Ising model on the breathing pyrochlore lattice, with J₁, J₂, W and h

The infinite breathing pyrochlore lattice has sites (0,0,0), (2,2,0), (2,0,2), (0,2,2), repeated with periods (5,5,0), (5,0,5) and (0,5,5), with metric R² = x² + y² + z². Each site has a spin σ = ±1, and H = Σ J σᵢσⱼ + Σ W σᵢσⱼσₖ − Σ h σᵢ, counting each pair once, with couplings labelled by symmetry class. W acts on every image of the equilateral triangle (−3,0,−3), (−3,−3,0), (0,0,0) (1 per site).

class | R² | example | pairs per site
1 | 8 | (0,0,0) to (2,2,0) | 3/2
2 | 18 | (−3,−3,0) to (0,0,0) | 3/2

Bound the ground-state energy per site, E₀, for (J₁, J₂, W, h) = (3, −2, −1, 4), (4, 1, 2, 1) and (−3, 1, 1, 3).

With spatial averages M = ⟨σ⟩, C = ⟨σᵢσⱼ⟩ and T = ⟨σᵢσⱼσₖ⟩, the energy per site is E = (3/2)J₁C₁ + (3/2)J₂C₂ + WT − hM. An inequality that holds in every state of a small cluster can be averaged over all the cluster's symmetry images. That makes it a linear constraint on these moments in any configuration, periodic or not. Below, a, b, c, … are the values on a cluster's sites, in order, and brackets give the classes of their pairs. Each step adds a constraint that the last optimum violates, and minimizes E again. The steps were picked from a wider search, with the final certificate known.

For (3, −2, −1, 4), E = −4M + (9/2)C₁ − 3C₂ − T. Term by term, E ≥ −25/2 at the moments (M, C₁, C₂, T) = (1, −1, 1, 1).
On the pair a (0,0,0), b (2,2,0) [in class 1], L₁ = ⟨(1−a)(1−b)⟩ = 1 − 2M + C₁ ≥ 0. It was −2 at the last optimum; now linear programming gives E ≥ −17/2 at (0, −1, 1, 1).
On the equilateral triangle a (0,0,0), b (2,2,0), c (2,0,2) [all pairs in class 1], ⟨(a+b+c)²⟩ = 3 + 6C₁ ≥ 1, as the sum is odd, so L₂ = 1 + 3C₁ ≥ 0. It was −2; now E ≥ −41/6 at (1/3, −1/3, 1, 1).
On (−3,0,−3), (−3,−3,0), (0,0,0), add these lines, whose means follow the arrows:
  a + b + c → 3M
  −(ab + ac + bc) → −3C₂
  −3abc → −3T
Over 2³ states the least sum is −3, so L₃ = 1 + M − C₂ − T ≥ 0. It was −2/3; now E ≥ −37/6 at (1/3, −1/3, 1, 1/3).
On the regular tetrahedron a (0,0,0), b (2,2,0), c (2,0,2), d (0,2,2) [all pairs in class 1], ⟨(a+b+c+d−1)²⟩ = 5 − 8M + 12C₁ ≥ 1, so L₄ = 1 − 2M + 3C₁ ≥ 0. It was −2/3; now E ≥ −11/2 at (1/2, 0, 1, 1/2).
The certificate is E + 11/2 = (3/2)L₁ + L₃ + L₄ + 2(1 − C₂), in which no term is negative. From above, a search of periodic cells suggests σ = −1 only at (0,−3,−3), (−3,0,−3), (−3,−3,0), (0,0,0), with periods (10,0,0), (0,10,0), (0,0,10) (16-site cell). Per cell 12 of 24 and 0 of 24 pairs are antiparallel, which matches the optimum, so E₀ = −11/2.
Relative to the ordering energy (a uniformly random configuration’s energy minus this one’s), 11/2, the gap went 127%, 55%, 24%, 12%, 0, and dropping one constraint reopens it to 18% (L₁), 9.1% (L₃) or 12% (L₄). For general couplings the multipliers are (3h − 3J₁ − 3W)/4 on L₁, −W on L₃, (3J₁ + W − h)/4 on L₄ and (2W − 3J₂)/2 on (1 − C₂). Varying h alone, the proof holds for 2 ≤ h ≤ 8. Below 2 the structure is beaten by σ = −1 only where y ≡ 0, 7 mod 10 (8-site cell), with moments (0, −1/3, 1, 0). Above 8 it is beaten by σ = +1 everywhere, with moments (1, 1, 1, 1).

For (4, 1, 2, 1), E = −M + 6C₁ + (3/2)C₂ + 2T. With L₁ to L₄, E ≥ −11/2 at (0, −1/3, −1, −1).
On (−3,0,−3), (−3,−3,0), (0,0,0) [all pairs in class 2], (a+b+c)² ≥ 1 gives L₅ = 1 + 3C₂ ≥ 0. It was −2; now E ≥ −9/2 at (0, −1/3, −1/3, −1).
On (−3,0,−3), (−3,−3,0), (0,0,0) [all pairs in class 2; abc in T], L₆ = ⟨(1+a)(1+b)(1+c)⟩ = 1 + 3M + 3C₂ + T ≥ 0. It was −1; now E ≥ −4 at (0, −1/3, 0, −1).
On the regular tetrahedron a (0,−3,−3), b (−3,0,−3), c (−3,−3,0), d (0,0,0), add:
  a + b + c + d → 4M
  2(ab + ac + ad + bc + bd + cd) → 12C₂
  3(abc + abd + acd + bcd) → 12T
Over 2⁴ states the least sum is −4, so L₇ = 1 + M + 3C₂ + 3T ≥ 0. It was −2; now E ≥ −3 at (0, −1/3, 2/3, −1).
On the sites of L₃, add:
  −(a + b + c) → −3M
  −(ab + ac + bc) → −3C₂
  3abc → 3T
Over 2³ states the least sum is −3, so L₈ = 1 − M − C₂ + T ≥ 0. It was −2/3; now E ≥ −17/6 at (0, −1/3, 1/3, −2/3).
The certificate is E + 17/6 = (4/3)L₂ + (2/3)L₄ + (7/12)L₇ + (1/4)L₈. Take σ = −1 only where 3x + z ≡ 0, 1, 2, 7, 10, 13 mod 15 (12-site cell). Per cell 12 of 18 and 6 of 18 pairs are antiparallel, which matches the optimum, so E₀ = −17/6.
Relative to the ordering energy, 17/6, the gap went 94%, 59%, 41%, 5.9%, 0, and dropping one constraint reopens it to 94% (L₂), 16% (L₄), 41% (L₇) or 5.9% (L₈). As T = −2/3 + (1/6)L₂ − (1/6)L₄ + (1/6)L₇ + (1/2)L₈, any configuration within ε of E₀ has −2/3 − (1/4)ε ≤ T ≤ −2/3 + 2ε.

For (−3, 1, 1, 3), E = −3M − (9/2)C₁ + (3/2)C₂ + T. With L₁ to L₈, E ≥ −25/3 at (1, 1, −1/3, −1/3).
On (−3,−3,0), (0,0,0) [in class 2], L₉ = ⟨(1−a)(1−b)⟩ = 1 − 2M + C₂ ≥ 0. It was −4/3; now E ≥ −13/2 at (1/2, 1, 0, −1/2).
The certificate is E + 13/2 = (3/16)L₇ + (7/16)L₈ + (11/8)L₉ + (9/2)(1 − C₁). Take σ = −1 only at (0,0,0), (2,2,0), (2,0,2), (0,2,2), with periods (10,0,0), (0,10,0), (0,0,10) (16-site cell). Per cell 0 of 24 and 12 of 24 pairs are antiparallel, which matches the optimum, so E₀ = −13/2.
Relative to the ordering energy, 13/2, the gap went 28%, 0, and dropping one constraint reopens it to 7.7% (L₇), 7.7% (L₈) or 28% (L₉). The simpler choice of σ = +1 everywhere has moments (1, 1, 1, 1), so the certificate's nonzero term is L₇ = 8, and it lies (3/16)·8 = 3/2 above the lower bound.

The searches whose results were kept took 0.7 s.